A band-filling lower bound for the Kondo lattice model on the kagome lattice at n = 3/2

Spin-½ electrons move on an infinite two-dimensional lattice with sites A, B and C in each cell. Each site i also has a localized spin ½, labelled i′. Each cell's bonds, with the far end's cell offset in brackets, are A–B, A–C, B–C, B–A(1,0), C–A(0,1), B–C(1,−1). Each site has four bonds.

  H = −Σ_bonds t T_ij + Σ_sites J_K S_i·S_i′,

with T_ij = Σ_σ (c†_iσ c_jσ + h.c.), n_i = n_i↑ + n_i↓ and S_i the spin at i. Here t = 1 and J_K = 1.5. There are n = 3/2 electrons per site, or 9/2 per cell, and e is the ground-state energy per site. How well does Pauli's principle for composite fermions bound e?

Bounds are rounded outwards (lower ones down, upper ones up). Gaps and percentages come from the printed numbers.

All sites are equivalent, so a ground state averaged over lattice symmetries and spin rotations has ⟨n_iσ⟩ = 3/4. Let F_i = (S_i′·σ)c_i, with σ the Pauli matrices, and y = S_i·S_i′. Summed over spin, c†F = 2y and F†F = (3/4)n_i − 2y. The mean anticommutators are 1 for c and 3/4 − 2⟨y⟩ for F, with no cross term, and ⟨y⟩ ≥ −3/8 makes the latter at most 3/2. For any μ and λ, H − (μ − 3λ/4)N is a quadratic form in (c, F), and each level ε of the hopping matrix gives it the block [[ε − μ, 0.375 + λ/2], [0.375 + λ/2, λ]]. Since 0 ≤ A†A ≤ {A, A†} for any sum A of these operators, the matching block of occupations lies between 0 and diag(1, 3/2). Its least energy f is the sum of the negative eigenvalues of that diagonal matrix times the form's block. They solve E² − τE + D = 0, with τ the product's trace and D its determinant. With both spins,
  e ≥ 1.5μ − 1.125λ + 2 avg f(ε),
where avg is the mean over the levels.

At wave vector k the levels solve ε³ − (6 + 2 cos k₁ + 2 cos k₂ + 2 cos(k₁ − k₂))ε + 4 + 4 cos k₁ + 4 cos k₂ + 4 cos(k₁ − k₂) = 0. Let w sum the products of t over the walks of j steps from A to each site. By j:
    1: 1 on B(−1,0), C(0,−1), B, C. Σw² = 4.
    2: 4 on A; 1 on A(−1,0), B(−1,0), C(−1,0), B(−1,1), A(0,−1), B(0,−1), C(0,−1), B, C, A(0,1), C(1,−1), A(1,0). Σw² = 28.
    3: 7 on 4 sites; 4 on A; 2 on 10 sites; 1 on 12 sites. Σw² = 264.
    4: 28 on A; 15 on 4 sites; 12 on 4 sites; 11 on 4 sites; 6 on A(−1,1), A(1,−1); 4 on 8 sites; 3 on 4 sites; 2 on A(−1,−1), A(1,1); 1 on 16 sites. Σw² = 3004.
    5: 66 on 4 sites; 60 on A; 36 on 4 sites; 34 on 4 sites; 32 on A(−1,1), A(1,−1); 20 on 8 sites; 17 on 4 sites; 8 on A(−1,−1), A(1,1); 6 on 4 sites; 5 on 8 sites; 4 on 4 sites; 2 on 10 sites; 1 on 12 sites. Σw² = 37824.
    6: 264 on A; 196 on 4 sites; 152 on 4 sites; 139 on 4 sites; 112 on A(−1,1), A(1,−1); 79 on 8 sites; 63 on 4 sites; 44 on A(−1,−1), A(1,1); 32 on 4 sites; 29 on 8 sites; 24 on 4 sites; 12 on A(−2,2), A(2,−2); 11 on 8 sites; 7 on 8 sites; 5 on 4 sites; 3 on 4 sites; 2 on 8 sites; 1 on 16 sites. Σw² = 502784.
The moment M_j = avg ε^j is (−1)^j w at the start, and M_2j = Σw². These and longer walks give M_1 = 0, M_2 = 4, M_3 = −4, M_4 = 28, M_5 = −60, M_6 = 264, M_7 = −784 and M_8 = 3004.

A site's |t| add up to 4, so x = ε/4 lies in [−1, 1], and any polynomial p(x) ≤ f there gives a bound. It suffices that p ≤ 0, p ≤ τ and p² − τp + D ≥ 0, which exact root isolation confirms. The mean of x^j is M_j/4^j.
  μ = 1.3, λ = 0: τ = ε − 1.3, D = −27/128, p = −1.564x² + 3.017x − 1.538, and 1.95 + 2(−1.538 − 1.564 × 0.25) gives e ≥ −1.9080.
  μ = 1.8, λ = −0.1: τ = ε − 1.95, D = −0.15ε + 357/3200, p = −1.417x⁴ − 1.987x³ − 0.609x² + 4.061x − 1.952, and 2.8125 + 2(−1.952 − 0.609 × 0.25 − 1.987 × (−0.0625) − 1.417 × 0.109375) gives e ≥ −1.4576.
  μ = 1.9, λ = 0: τ = ε − 1.9, D = −27/128, p = −0.437x⁶ − 1.213x⁵ − 1.306x⁴ − 0.76x³ − 0.354x² + 3.807x − 2.007, and 2.85 + 2(−2.007 − 0.354 × 0.25 − 0.76 × (−0.0625) − 1.306 × 0.109375 − 1.213 × (−15/256) − 0.437 × 33/512) gives e ≥ −1.4459.
For the last, with each entry rounded from its exact value:
ε | τ | D | roots | f | p
−4 | −5.900 | −0.211 | −5.936, 0.036 | −5.936 | −5.938
−3 | −4.900 | −0.211 | −4.943, 0.043 | −4.943 | −4.944
−2 | −3.900 | −0.211 | −3.953, 0.053 | −3.953 | −3.955
−1 | −2.900 | −0.211 | −2.971, 0.071 | −2.971 | −2.973
0 | −1.900 | −0.211 | −2.005, 0.105 | −2.005 | −2.007
1 | −0.900 | −0.211 | −1.093, 0.193 | −1.093 | −1.096
2 | 0.100 | −0.211 | −0.412, 0.512 | −0.412 | −0.413
3 | 1.100 | −0.211 | −0.167, 1.267 | −0.167 | −0.450
4 | 2.100 | −0.211 | −0.096, 2.196 | −0.096 | −2.270

Upper bounds come from trial states. Uncorrelated sites, filled at random so as to minimize just the on-site terms, have energy −0.5625. A Fermi sea among frozen local spins in a tripled cell (a net spin of 0.10 per site, densities that differ by up to 0.26 on equivalent sites) gives e ≤ −1.1003. Separate strips holding 5/6 of the bonds, in matrix-product states of bond dimension 120, give e ≤ −1.2339. A gap is the distance from a lower bound to −1.2339, relative to the energy −0.5625 + 1.2339 = 0.6714 gained over the uncorrelated sites.

Higher degrees use longer walks:
highest degree allowed | μ | λ | lower bound | gap | seconds
2 | 1.3 | 0 | −1.9080 | 100% | 0.1
4 | 1.8 | −0.1 | −1.4576 | 33% | 0.1
6 | 1.9 | 0 | −1.4459 | 32% | 0.1
8 | 1.88 | −0.04 | −1.4090 | 26% | 0.2
12 | 1.89 | −0.05 | −1.4085 | 26% | 0.3
16 | 1.89 | −0.05 | −1.4084 | 26% | 0.4
24 | 1.89 | −0.05 | −1.4083 | 26% | 2

Bounding the two parts of H separately gives −1.0061 for the free band (at degree 24) and −0.5625 for the on-site term, or −1.5686 together, a gap of 50%. The table's last row closes 48% of that. With λ = 0, which leaves out the identity for F†F, degree 24 gives −1.4418 in place of −1.4083.

Anderson's bound instead spreads one cell of H − μN over equivalent terms of an operator h on the sites A00 B00 C00 A01, numbered from 1, and takes its lowest level over all particle numbers. Sites are named by position, so B10 is site B of cell (1,0). The best weights, at μ = 2.63, round to
  h = −1.85 T_12 − 3.93(T_13 + T_23)/2 − 0.22 T_34 + 2.82(S_1·S_1′ + S_2·S_2′)/2 + 1.46 S_3·S_3′ + 0.22 S_4·S_4′ − 5.1(n_1 + n_2)/2 − 2.63 n_3 − 0.16 n_4.
With 0, 1, 2, … electrons the lowest levels are about 0.00, −7.10, −13.01, −14.84, −15.89, −16.231, −16.259, −16.239, −15.78. The proved minimum gives e ≥ [−16.2595 + 2.63 × 4.5]/3 ≥ −1.4749. A separate certificate, not shown, has less rounded coefficients, and its own minimum over all particle numbers gives −1.4738.
Below, n varies, and new upper bounds are from mean-field states.
n | separate parts | degree 24 | cluster | upper bound
1 | −2.8600 | −2.1041 | −2.3319 | −1.7618
5/4 | −2.3272 | −1.8853 | −2.0210 | −1.5212
3/2 | −1.5686 | −1.4083 | −1.4738 | −1.2339
7/4 | −0.7893 | −0.7768 | −0.7813 | −0.5937
The cluster never beats the degree-24 bound here.

Result: −1.4083 ≤ e ≤ −1.2339, a gap of 26%. The lower bound comes from band filling at degree 24, by a separate certificate that is not shown. The best mean-field energy found, −1.1003, is too high by 0.1336 to 0.3080.